Ising model on the centred rectangular lattice, with J₁, J₂, J₃ and Y

The infinite centred rectangular lattice consists of the integer points (x, y) with x + y even, with metric R² = x² + 2y². Each site has a spin σ = ±1, and H = Σ J σᵢσⱼ + Σ Y σᵢσⱼσₖσₗ, counting each pair once, with couplings labelled by symmetry class. Y acts on every image of the 4-site cluster (0,0), (2,0), (1,1), (0,2) (4 per site).

class | R² | example | pairs per site
1 | 3 | (0,0) to (1,1) | 2
2 | 4 | (0,0) to (2,0) | 1
3 | 8 | (0,0) to (0,2) | 1

Bound the ground-state energy per site, E₀, for (J₁, J₂, J₃, Y) = (4, 1, −1, −1), (−4, 2, 1, 1), (20, 15, 8, −1) and (20, −17, 14, −4).

With spatial averages C = ⟨σᵢσⱼ⟩ and U = ⟨σᵢσⱼσₖσₗ⟩, the energy per site is E = 2J₁C₁ + J₂C₂ + J₃C₃ + 4YU. An inequality that holds in every state of a small cluster can be averaged over all the cluster's symmetry images. That makes it a linear constraint on these moments in any configuration, periodic or not. Below, a, b, c, … are the values on a cluster's sites, in order, and brackets give the classes of their pairs. Each step adds a constraint that the last optimum violates, and minimizes E again. The steps were picked from a wider search, with the final certificate known.

For (4, 1, −1, −1), E = 8C₁ + C₂ − C₃ − 4U. Term by term, E ≥ −14 at the moments (C₁, C₂, C₃, U) = (−1, −1, 1, 1).
On the triangle a (0,0), b (2,0), c (1,1) [ac, bc in class 1; ab in 2], ⟨(a+b+c)²⟩ = 3 + 4C₁ + 2C₂ ≥ 1, as the sum is odd, so L₁ = 1 + 2C₁ + C₂ ≥ 0. It was −2 at the last optimum; now linear programming gives E ≥ −12 at (−1, 1, 1, 1).
On the 4-site cluster a (0,0), b (2,0), c (1,1), d (0,2), add these lines, whose means follow the arrows:
  cd → C₁
  −ab → −C₂
  −abcd → −U
Over 2⁴ states the least sum is −1, so L₂ = 1 + C₁ − C₂ − U ≥ 0. It was −2; now E ≥ −8 at (−1/3, −1/3, 1, 1).
On the sites of L₂, add:
  bc → C₁
  −ad → −C₃
  −abcd → −U
Over 2⁴ states the least sum is −1, so L₃ = 1 + C₁ − C₃ − U ≥ 0. It was −4/3; now E ≥ −20/3 at (−1/3, −1/3, −1/3, 1).
On a (0,0), b (2,0), c (1,1), d (0,2), e (2,2), add:
  ab + de → 2C₂
  −(abcd + abce + acde + bcde) → −4U
Over 2⁵ states the least sum is −2, so L₄ = 1 + C₂ − 2U ≥ 0. It was −4/3; now E ≥ −6 at (−1/2, 0, 0, 1/2).
The certificate is E + 6 = (5/2)L₁ + 2L₂ + L₃ + (1/2)L₄, in which no term is negative. From above, a search of periodic cells suggests σ = −1 only where 3x − y ≡ 0, 2 mod 8 (4-site cell). Per cell 6 of 8, 2 of 4 and 2 of 4 pairs are antiparallel, which matches the optimum, so E₀ = −6.
Relative to the ordering energy (a uniformly random configuration’s energy minus this one’s), 6, the gap went 133%, 100%, 33%, 11%, 0, and dropping one constraint reopens it to 56% (L₁), 67% (L₂), 17% (L₃) or 11% (L₄). For general couplings the multipliers are (3J₁ + J₂ + J₃ + 2Y)/4 on L₁, (J₁ − J₂ + J₃ − 2Y)/2 on L₂, −J₃ on L₃ and (J₂ + J₃ − J₁ − 6Y)/4 on L₄. Varying J₂ alone, the proof holds for −1 ≤ J₂ ≤ 5. Below −1 the structure is beaten by σ = −1 only where x ≡ 0 mod 2 (2-site cell), with moments (−1, 1, 1, −1).

For (−4, 2, 1, 1), E = −8C₁ + 2C₂ + C₃ + 4U. With L₁ to L₄, E ≥ −15 at (1, −1, −1, −1).
On the sites of L₁, (a+b−c)² ≥ 1 gives L₅ = 1 − 2C₁ + C₂ ≥ 0. It was −2; now E ≥ −11 at (1, 1, −1, −1).
On (0,0), (1,1), (0,2) [ab, bc in 1; ac in 3], (a−b+c)² ≥ 1 gives L₆ = 1 − 2C₁ + C₃ ≥ 0. It was −2; now E ≥ −9 at (1, 1, 1, −1).
On the sites of L₂, add:
  −bc → −C₁
  −ad → −C₃
  abcd → U
Over 2⁴ states the least sum is −1, so L₇ = 1 − C₁ − C₃ + U ≥ 0. It was −2; now E ≥ −23/3 at (1/3, −1/3, −1/3, −1).
On the sites of L₄, add:
  ab + de → 2C₂
  abcd + abce + acde + bcde → 4U
Over 2⁵ states the least sum is −2, so L₈ = 1 + C₂ + 2U ≥ 0. It was −4/3; now E ≥ −6 at (1/2, 0, 0, −1/2).
The certificate is E + 6 = (3/4)L₅ + (5/2)L₆ + (3/2)L₇ + (5/4)L₈. Take σ = −1 only where x − y ≡ 0, 2 mod 8 (4-site cell). Per cell 2 of 8, 2 of 4 and 2 of 4 pairs are antiparallel, which matches the optimum, so E₀ = −6.
Relative to the ordering energy, 6, the gap went 150%, 83%, 50%, 28%, 0, and dropping one constraint reopens it to 17% (L₅), 83% (L₆), 50% (L₇) or 28% (L₈). As C₃ = −(1/4)L₅ + (1/2)L₆ − (1/2)L₇ + (1/4)L₈, any configuration within ε of E₀ has −(1/3)ε ≤ C₃ ≤ (1/5)ε.

For (20, 15, 8, −1), E = 40C₁ + 15C₂ + 8C₃ − 4U. With L₁ to L₈, E ≥ −30 at (−1/2, 0, −1, 1/2).
On the sites of L₆, (a+b+c)² ≥ 1 gives L₉ = 1 + 2C₁ + C₃ ≥ 0. It was −1; now E ≥ −23 at (0, −1, −1, 0).
The certificate is E + 23 = 13L₁ + 2L₄ + 7L₉ + (1 + C₃). Take σ = −1 only where x − y ≡ 0 mod 4 (2-site cell). Per cell 2 of 4, 2 of 2 and 2 of 2 pairs are antiparallel, which matches the optimum, so E₀ = −23.
Relative to the ordering energy, 23, the gap went 30%, 0, and dropping one constraint reopens it to 70% (L₁), 17% (L₄) or 30% (L₉). For general couplings the multipliers are J₂ + 2Y on L₁, −2Y on L₄, J₁ − J₂ − 2Y on L₉ and J₂ + J₃ + 2Y − J₁ on (1 + C₃). Varying J₂ alone, the proof holds for 14 ≤ J₂ ≤ 22. Below 14 the structure is beaten by σ = −1 only where 3x − y ≡ 0, 2 mod 8 (4-site cell), with moments (−1/2, 0, 0, 1/2).

For (20, −17, 14, −4), E = 40C₁ − 17C₂ + 14C₃ − 16U. With L₁ to L₉, E ≥ −31 at (0, 1, −1, 0).
The certificate is E + 31 = 16L₂ + 12L₉ + (1 − C₂) + 2(1 + C₃). Take σ = −1 only where y ≡ 0, 1 mod 4 (4-site cell). Per cell 4 of 8, 0 of 4 and 4 of 4 pairs are antiparallel, which matches the optimum, so E₀ = −31.
Relative to the ordering energy, 31, dropping one constraint reopens the gap to 65% (L₂) or 77% (L₉). The simpler choice of σ = −1 only where x ≡ 0 mod 2 (2-site cell) has moments (−1, 1, 1, −1), so the certificate's nonzero term is 1 + C₃ = 2, and it lies 2·2 = 4 above the lower bound.

The searches whose results were kept took 0.8 s.